Free energy of the Ising antiferromagnet in a field on a two-dimensional net with coordination 2 and 4

The infinite net has sites A, B and C in each cell (x,y). The bonds are A–B, A–B(−1,0), A–C, A–C(0,−1), C–C(0,1) and their translates, where a bare letter means cell 0. Each site has a spin + or −, and δᵢⱼ is 1 for equal spins and 0 otherwise, while uᵢ is 1 for + and 0 for −. The Boltzmann weight has a factor (1/3)^δᵢⱼ for each bond and 5^uᵢ for each site. Up to a shift of the energy's zero, that is H = −ΣJσᵢσⱼ − hΣσᵢ with βJ = −0.549 and βh = 0.805. Z sums these weights on a box of N sites with free boundaries. Bound p = lim (ln Z)/N, which is −βf per site.

Bounds are rounded outwards (lower ones down, upper ones up). Gaps and percentages come from the printed numbers.

Give the states +, − independent probabilities (1/8, 7/8) on A; (23/24, 1/24) on B; (6/7, 1/7) on C. By Gibbs–Bogoliubov, p is at least any state's entropy plus its mean log weight, here 0.3200 + 0.5106 ln(1/3) + 0.6468 ln 5, so p ≥ 0.8000.

Order the sites by y, then x, then letter, and write the weight as a product of one factor W per site, which depends on that site and on a few earlier ones, its shield. Summing over the last site turns its W into a number R(shield), and so on backwards, so each site multiplies Z by between min R and max R. Moving a positive factor from some sites in one W to their translates in another leaves p unchanged, and can make R more even. Each site is numbered 0, and its shield 1, 2, … is the first k of its list, but always includes those before the semicolon, with which it interacts.
A: B(−1,0), C(0,−1); C(1,−1), C(−1,0), C(2,−1), C(−2,0), C(3,−1), C(−3,0), C(4,−1), C(−4,0)
B: A; C(1,−1), C(2,−1), C(3,−1), C(0,−1), C(−1,0), C(4,−1), C(−2,0), C(5,−1), C(−3,0)
C: A, C(0,−1); C(−1,0), C(1,−1), B, C(−2,0), C(2,−1), C(−3,0), C(3,−1), C(−4,0)

With nothing moved, only the sites that interact with site 0 matter.
A: W = (1/3)^(δ₀₁ + δ₀₂) · 5^u₀, so R(++) = 5/9 + 1 = 14/9, R(+−) = R(−+) = 5/3 + 1/3 = 2, R(−−) = 5 + 1/9 = 46/9.
B: W = (1/3)^δ₀₁ · 5^u₀, so R(+) = 5/3 + 1 = 8/3, R(−) = 5 + 1/3 = 16/3.
C: W = (1/3)^(δ₀₁ + δ₀₂) · 5^u₀, so R(++) = 5/9 + 1 = 14/9, R(+−) = R(−+) = 5/3 + 1/3 = 2, R(−−) = 5 + 1/9 = 46/9.
Hence 14/9 × 8/3 × 14/9 ≤ e^(3p) ≤ 46/9 × 16/3 × 46/9, and 0.621 ≤ p ≤ 1.646.

At k = 1, move factors from 1,2 of C to 0,2 of A; 1 of A to 0 of B; 2 of A to 0 of C; 1 of B to 0 of A; 1 of C to 0 of A and 2 of C to 0 of C.
A: W = (1/3)^(δ₀₁ + δ₀₂) · 5^u₀ · (17/11)^δ₀₂ · (13/10)^u₁ · (15/13)^u₂ · (6/11)^u₀ · (2/3)^u₀, so R(++) = 0.468 + 1.500 = 1.968, R(+−) = 0.788 + 0.670 = 1.458, R(−+) = 1.0807 + 0.3846 ≈ 1.465, R(−−) = 1.818 + 0.172 = 1.990.
B: W = (1/3)^δ₀₁ · 5^u₀ · (10/13)^u₀ · (11/6)^u₁, so R(+) = 275/117 + 11/6 = 979/234, R(−) = 50/13 + 1/3 = 163/39.
C: W = (1/3)^(δ₀₁ + δ₀₂) · 5^u₀ · (11/17)^δ₁₂ · (13/15)^u₀ · (3/2)^(−u₀ + u₁ + u₂), so R(++) = 143/306 + 99/68 = 1177/612, R(+−) = R(−+) = 13/9 + 1/2 = 35/18, R(−−) = 286/153 + 11/153 = 33/17.
Hence, rounding outwards, 1.457 × 163/39 × 1177/612 ≤ e^(3p) ≤ 1.990 × 979/234 × 35/18, and 0.820 ≤ p ≤ 0.929.

Next, arbitrary moved factors are optimized for each side separately, the lower one by a local search. The upper bound is then the Markov entropy decomposition, which replaces the entropy per site by that of a site given its shield. Gaps are relative to Δ = p − 0.5824, the gain over uniformly random states, which is 0.304 at the midpoint of the best bounds.
k | shield states | p ≥ | p ≤ | gap/Δ | time
1 | 10 | 0.871 | 0.920 | 16% | 0.1 s
2 | 12 | 0.876 | 0.900 | 7.9% | 0.1 s
3 | 24 | 0.8832 | 0.8898 | 2.2% | 0.1 s
4 | 48 | 0.8841 | 0.8885 | 1.4% | 0.1 s
6 | 192 | 0.88562 | 0.88628 | 0.22% | 0.3 s
8 | 768 | 0.885877 | 0.885964 | 0.029% | 2 s
10 | 3,072 | 0.885906 | 0.885922 | 0.0053% | 49 s

Adding C(1,−1) for A, C(2,−1) for B and C(−1,0) for C at k = 3 divides the gap by 3.6, while adding C(−1,0) for A, C(3,−1) for B and C(1,−1) for C at k = 4 removes 33% of it. The Bethe approximation, 0.9180, lies 11% of Δ above the best upper bound. At k = 6, the upper bound is 1.646 with nothing moved, 1.0229 with one-site factors, 0.88764 with pairs, 0.88629 with triples and 0.88628 with four-site factors, as with all factors.

The local distribution that attains the k = 10 upper bound has, uncertified, ⟨δᵢⱼ⟩ = 0.336 and ⟨uᵢ⟩ = 0.629, against 0.306 and 0.647 in the product state. With the weight 5^(uᵢ) changed to w^(uᵢ), w = 500/101 gives p ≤ 0.879671 and w = 101/20 gives p ≤ 0.892180. As p is convex in ln w, with slope ⟨uᵢ⟩, chords to p ≥ 0.885906 prove 0.6266 ≤ ⟨uᵢ⟩ ≤ 0.6306, averaged over sites.